Moment hierarchy for the spin-1 Heisenberg model on the frustrated bilayer honeycomb lattice, J = (0.6, 1, 0.4)

Spins 1 sit on the infinite frustrated bilayer honeycomb lattice. Its 2D cell has four sites (A1 to A4), and A4(−1,0) is A4 shifted by (−1,0) cells. Each cell's 14 bonds form three symmetry classes:
class 1, J₁ = 0.6: A1–A4, A1–A4(−1,0), A1–A4(0,−1), A2–A3, A2–A3(1,0), A2–A3(0,1) (in a layer, making separate nets)
class 2, J₂ = 1: A1–A3, A2–A4 (rungs, making dimers)
class 3, J₃ = 0.4: A1–A2, A1–A2(−1,0), A1–A2(0,−1), A3–A4, A3–A4(−1,0), A3–A4(0,−1) (diagonals between the layers, making separate nets)
H = Σ J Sᵢ·Sⱼ counts each bond once, with ħ = 1. Bound the ground-state energy per site, e.

Bounds and proved ranges are rounded outwards (lower ends down, upper ends up), and a tiny safety margin can shift even round values. Gaps and percentages come from the printed numbers.

Let c₁, c₂, c₃ be the means of ⟨S·S⟩ over each class. Then e = 0.9 c₁ + 0.5 c₂ + 0.6 c₃. Squares give a first bound. Their four-spin terms cancel by S×S = iS, and an unbonded pair is given its extreme S·S.
Let S be A1's spin, and L₁ the sum over A4, A4(−1,0), A4(0,−1), L₂ the spin of A3 and L₃ the sum over A2, A2(−1,0), A2(0,−1). For U = −2.62 S − 0.54 L₁ − L₂ − 0.16 L₃ + iS×(0.54 L₁ + L₂ + 0.16 L₃) and V = 2.62 + S·(0.54 L₁ + L₂ + 0.16 L₃),
  0 ≤ U†·U + V² = 20.5932 + 7.614 S·L₁ + 12.72 S·L₂ + 2.4384 S·L₃ + 0.8748 L₁² + 3.24 L₁·L₂ + 0.5184 L₁·L₃ + 3L₂² + 0.96 L₂·L₃ + 0.0768 L₃².
On average S·L₁ = 3c₁, S·L₂ = c₂, S·L₃ = 3c₃, L₁² ≤ 12, L₁·L₂ = 3c₃, L₁·L₃ ≤ 6 + 3c₂, L₂² = 2, L₂·L₃ = 3c₁ and L₃² ≤ 12, so 25.722 c₁ + 14.2752 c₂ + 17.0352 c₃ ≥ −41.1228.
Multiplying by 0.03499 gives e ≥ −1.43889 + R, with the remainder R = −0.00002 c₁ + 0.00052 c₂ + 0.00394 c₃ (rounded away from zero). Since c₁ ≤ 1, c₂ ≥ −2 and c₃ ≥ −2, R ≥ −0.00894. So e ≥ −1.4479.

Any state bounds e from above. These repeat a unit along the given cell vectors, perhaps with commuting or disjoint gates on top, so that interval arithmetic can evaluate them on the infinite lattice.
optimized unit | repeated by | e ≤
four unentangled spins | (1,0) (0,1) | −1 + 10⁻⁶
four spins with 14 commuting gates exp(−iθSᶻSᶻ), one a bond, in local axes | (1,0) (0,1) | −1.1498
two 10-site clusters | (2,−5) (1,0) | −1.0879
two 10-site clusters joined by five 3-site and two 2-site gates | (2,−3) (1,1) | −1.1468

The matrix ⟨P†Q⟩ over any list of operators is positive semidefinite in every state. A ground state averaged over symmetries keeps its energy, so entries can be equated under translations and 24 point operations, and many vanish or coincide by spin symmetries and time reversal. Optimizing over the remaining entries, or moments, is a semidefinite program, whose dual certificate is verified in interval arithmetic. The list is centred on A1, with 1 included, and reach is the sum of an operator's sites' distances from the centre, in bonds. For example, with A1, A4, A3 as sites 0 to 2, the matrix's real part, summed over components, includes
P \ Q | S₀ | S₁ | S₂ | iS₀×S₁ | iS₀×S₂
S₀ | 2 | c₁ | c₂ | −c₁ | −c₂
S₁ | c₁ | 2 | c₃ | c₁ | 0
S₂ | c₂ | c₃ | 2 | 0 | c₂
iS₀×S₁ | −c₁ | c₁ | 0 | 4 − c₁ − ⟨(S₀·S₁)²⟩ | 2c₃ − Re⟨(S₀·S₁)(S₀·S₂)⟩
iS₀×S₂ | −c₂ | 0 | c₂ | 2c₃ − Re⟨(S₀·S₁)(S₀·S₂)⟩ | 4 − c₂ − ⟨(S₀·S₂)²⟩

rung | operators added (how many) | moments | e ≥ | relative gap to −1.1498 | uncertified c₁, c₂, c₃ | seconds
1 | Sᵢ to reach 1 (8) | 5 | −2.0001 | 74% | −2.00, 2.00, −2.00 | <0.1
2 | Sᵢ to reach 4 (62) | 37 | −2.0001 | 74% | −2.00, 2.00, −2.00 | <0.1
3 | Sᵢ·Sⱼ on bonds to reach 7 (163) | 257 | −2.0001 | 74% | −2.00, 2.00, −2.00 | 0.6
4 | Sᵢ×Sⱼ on bonds to reach 6 (103) | 503 | −1.2335 | 7.3% | −1.23, 0.72, −0.81 | 1
5 | rank-2 SᵢSⱼ on bonds to reach 6 (103) | 503 | −1.2335 | 7.3% | −1.23, 0.72, −0.81 | 1
6 | products of spins two steps apart to reach 3 (108) | 1039 | −1.2156 | 5.7% | −1.21, 0.65, −0.75 | 3
7 | three-spin products to reach 2 (84) | 1399 | −1.2045 | 4.8% | −1.22, 0.77, −0.82 | 7
8 | Sᵢ to reach 6 (128); Sᵢ·Sⱼ on bonds to reach 12 (388); Sᵢ×Sⱼ on bonds to reach 10 (274); rank-2 SᵢSⱼ on bonds to reach 12 (388) | 3997 | −1.1976 | 4.2% | −1.21, 0.75, −0.81 | 98
Rank 2 is the symmetric traceless part of the tensor product, and pairs two steps apart get all three products. Three-spin products live on connected triples, as Sᵢ(Sⱼ·Sₖ) and Sᵢ·(Sⱼ×Sₖ). The levels of a bond require −c₂ ≥ −1, but rungs 1, 2 and 3 have −2.00, −2.00 and −2.00. Rung 4 has −0.72.

Starting from rung 7's −1.2045, each group of operators is either dropped or extended by one shell, and the extensions' gains were used to choose rung 8:
operators | e ≥ if dropped | next reach (how many) | moments | e ≥ if extended
Sᵢ | −1.2287 | 5 (92) | 1645 | −1.2013
Sᵢ·Sⱼ on bonds | −1.2107 | 8 (175) | 1434 | −1.2044
Sᵢ×Sⱼ on bonds | −1.2430 | 7 (163) | 1725 | −1.2002
rank-2 SᵢSⱼ on bonds | −1.2045 | 7 (163) | 1725 | −1.2045
products of spins two steps apart | −1.2091 | 4 (324) | 2169 | −1.2036
three-spin products | −1.2156 | 3 (240) | 2356 | −1.2020
Dropping Sᵢ×Sⱼ on bonds costs most, 0.0385 or 70% of that rung's gap. Of the extensions that were run, that of Sᵢ×Sⱼ on bonds gains most, 0.0043 or 7.9% of that rung's gap.

Rung 8 raises the −1.4479 worked out above to −1.1976, with a separate certificate that isn't printed. So −1.1976 ≤ e ≤ −1.1498, which is 0.1498 to 0.1976 below the unentangled state's −1. Diagonalizing 12 sites with periods (1,1) (1,−2) gives an uncertified −1.2702, which the lower bound rules out for the infinite lattice. Minimizing and maximizing a mean under rung 7 and e ≤ −1.1498 bounds it too.
symmetry-averaged mean | rung 8, uncertified | best trial state | proved range
c₁ | −1.210 | −1.170 | −1.254 to −0.728
c₂ | 0.755 | 0.917 | ≥ −1.697
c₃ | −0.810 | −0.925 | −1.185 to 0.847
S·S on A1–A1(1,0) (2 steps) | 0.866 | not run | 0.254 to 0.989
S·S on A1–A3(1,0) (2 steps) | 0.761 | not run | −0.694 to 0.986
S·S on A1–A4(1,−1) (3 steps) | −0.848 | not run | −1.169 to 0.002 (valid, but the solve stopped short)
S·S on A1–A2(1,−1) (3 steps) | −0.749 | not run | not run
S·S on A1–A1(1,1) (4 steps) | 0.815 | not run | not run

At other values of the spin S, rung 7 and a state with commuting gates, its repeating unit and angles chosen afresh for each row, give these bounds, beside the rung's uncertified means, all divided by S²:
S | e/S² ≥ | e/S² ≤ | relative gap | c₁ | c₂ | c₃ | S·S on A1–A1(1,0)
1/2 | −1.5887 | −1.3208 | 20% | −0.67 | −2.56 | 0.49 | 0.18
3/2 | −1.1311 | −1.0976 | 3.1% | −1.14 | 0.92 | −0.95 | 0.93
2 | −1.0967 | −1.0724 | 2.3% | −1.10 | 0.95 | −0.97 | 0.95
5/2 | −1.0766 | −1.0575 | 1.8% | −1.08 | 0.96 | −0.98 | 0.96
3 | −1.0635 | −1.0477 | 1.5% | −1.07 | 0.97 | −0.98 | 0.97